Testing a local energy checked on a grid for a quartic potential on the line

(a) A particle on the line has H = −d²/dx² + V with V = x⁴/4 + 4|x|³ − x² (ħ²/2m = 1). E₀ is its lowest energy. The ground state has no node, so work among even states. By symmetry all formulas are written for x > 0. Let C be the least value of Hξ/ξ at x = 1, 2 and 3, where ξ > 0 has −ξ′/ξ = 5x²/3 − 4x/3. Prove or refute the claim E₀ ≥ C.
(b) As in (a), with V = x⁴/4 + 4|x|³ − 4x² and −ξ′/ξ = 3x²/2 − 5x/4.

Bounds are rounded outwards (lower ones down, upper ones up), and in the proof C is rounded towards E₀. Gaps and percentages come from the rounded numbers as printed.

(a) The local energy is x⁴/4 + 4x³ − x² + (10x/3 − 4/3) − (25x⁴/9 − 40x³/9 + 16x²/9) = −91x⁴/36 + 76x³/9 − 25x²/9 + 10x/3 − 4/3, with the values
  x = 1: −91/36 + 76/9 − 25/9 + 10/3 − 4/3 = 185/36
  x = 2: −364/9 + 608/9 − 100/9 + 20/3 − 4/3 = 64/3
  x = 3: −819/4 + 228 − 25 + 10 − 4/3 = 83/12
so C = 185/36 > 5.138. But as x → 0 it tends to −4/3, which is lower, so Barta's inequality with ξ does not give C.

The state ψ = e^(−a²x²/2) has ⟨xⁿ⁺²⟩/⟨xⁿ⟩ = (n + 1)/(2a²) and ⟨x⟩ = 1/(√π·a), and kinetic energy a²/2. So ⟨H⟩ = a²/2 + 3/(16a⁴) + 4/(√π·a³) − 1/(2a²), which has a minimum near a = 1.42, and a = 3/2 gives E₀ ≤ 9/8 + 1/27 + 32/(27√π) − 2/9 < 1.609. That is less than C, so the claim is false.

A valid lower bound. For real W(x), integrating ‖ψ′ + Wψ‖² by parts gives H = A†A + U, with A = d/dx + W and U = V + W′ − W² (W(0) = 0 leaves no boundary term). As A†A ≥ 0, E₀ ≥ inf U, and a number lies under U if the difference can be written with no negative term. With W = bx² + ax, U = (1/4 − b²)x⁴ + (4 − 2ab)x³ − (a² + 1)x² + 2bx + a, and inf U is largest near a = 1.48 and b = 0.500. For W = x²/2 + 3x/2,
  W′ = x + 3/2 and W² = x⁴/4 + 3x³/2 + 9x²/4
  U = 5x³/2 − 13x²/4 + x + 3/2
  U − 79/54 = 5x³/2 − 13x²/4 + x + 1/27 = (x − 2/3)²(5x/2 + 1/12) ≥ 0
so E₀ ≥ 79/54 > 1.462.

So 1.462 ≤ E₀ ≤ 1.609, a gap of 9.2% of the zero-point energy (1.59). Numerically (uncertified) E₀ ≈ 1.5788. On the same scale the lower bound misses it by 7.3%, and the upper by 1.9%. C ≈ 5.1389 lies above the numerical E₀ by 224% of that scale.

(b) The local energy is x⁴/4 + 4x³ − 4x² + (3x − 5/4) − (9x⁴/4 − 15x³/4 + 25x²/16) = −2x⁴ + 31x³/4 − 89x²/16 + 3x − 5/4, with the values
  x = 1: −2 + 31/4 − 89/16 + 3 − 5/4 = 31/16
  x = 2: −32 + 62 − 89/4 + 6 − 5/4 = 25/2
  x = 3: −162 + 837/4 − 801/16 + 9 − 5/4 = 79/16
so C = 31/16 > 1.93. But as x → 0 it tends to −5/4, which is lower, so Barta's inequality with ξ does not give C.

The state ψ = e^(−a²x²/2) has ⟨xⁿ⁺²⟩/⟨xⁿ⟩ = (n + 1)/(2a²) and ⟨x⟩ = 1/(√π·a), and kinetic energy a²/2. So ⟨H⟩ = a²/2 + 3/(16a⁴) + 4/(√π·a³) − 2/a², which has a minimum near a = 1.21, and a = 4/3 gives E₀ ≤ 8/9 + 243/4096 + 27/(16√π) − 9/8 < 0.78. That is less than C, so the claim is false.

A valid lower bound. With W = bx² + ax, U = (1/4 − b²)x⁴ + (4 − 2ab)x³ − (a² + 4)x² + 2bx + a, and inf U is largest near a = 0.604 and b = 0.500. For W = x²/2 + x/2,
  W′ = x + 1/2 and W² = x⁴/4 + x³/2 + x²/4
  U = 7x³/2 − 17x²/4 + x + 1/2
  U − 17/54 = 7x³/2 − 17x²/4 + x + 5/27 = (x − 2/3)²(7x/2 + 5/12) ≥ 0
so E₀ ≥ 17/54 > 0.31.

So 0.31 ≤ E₀ ≤ 0.78, a gap of 39% of the zero-point energy (1.22). Numerically (uncertified) E₀ ≈ 0.672. On the same scale the lower bound misses it by 30%, and the upper by 8.9%. C ≈ 1.938 lies above the numerical E₀ by 104% of that scale.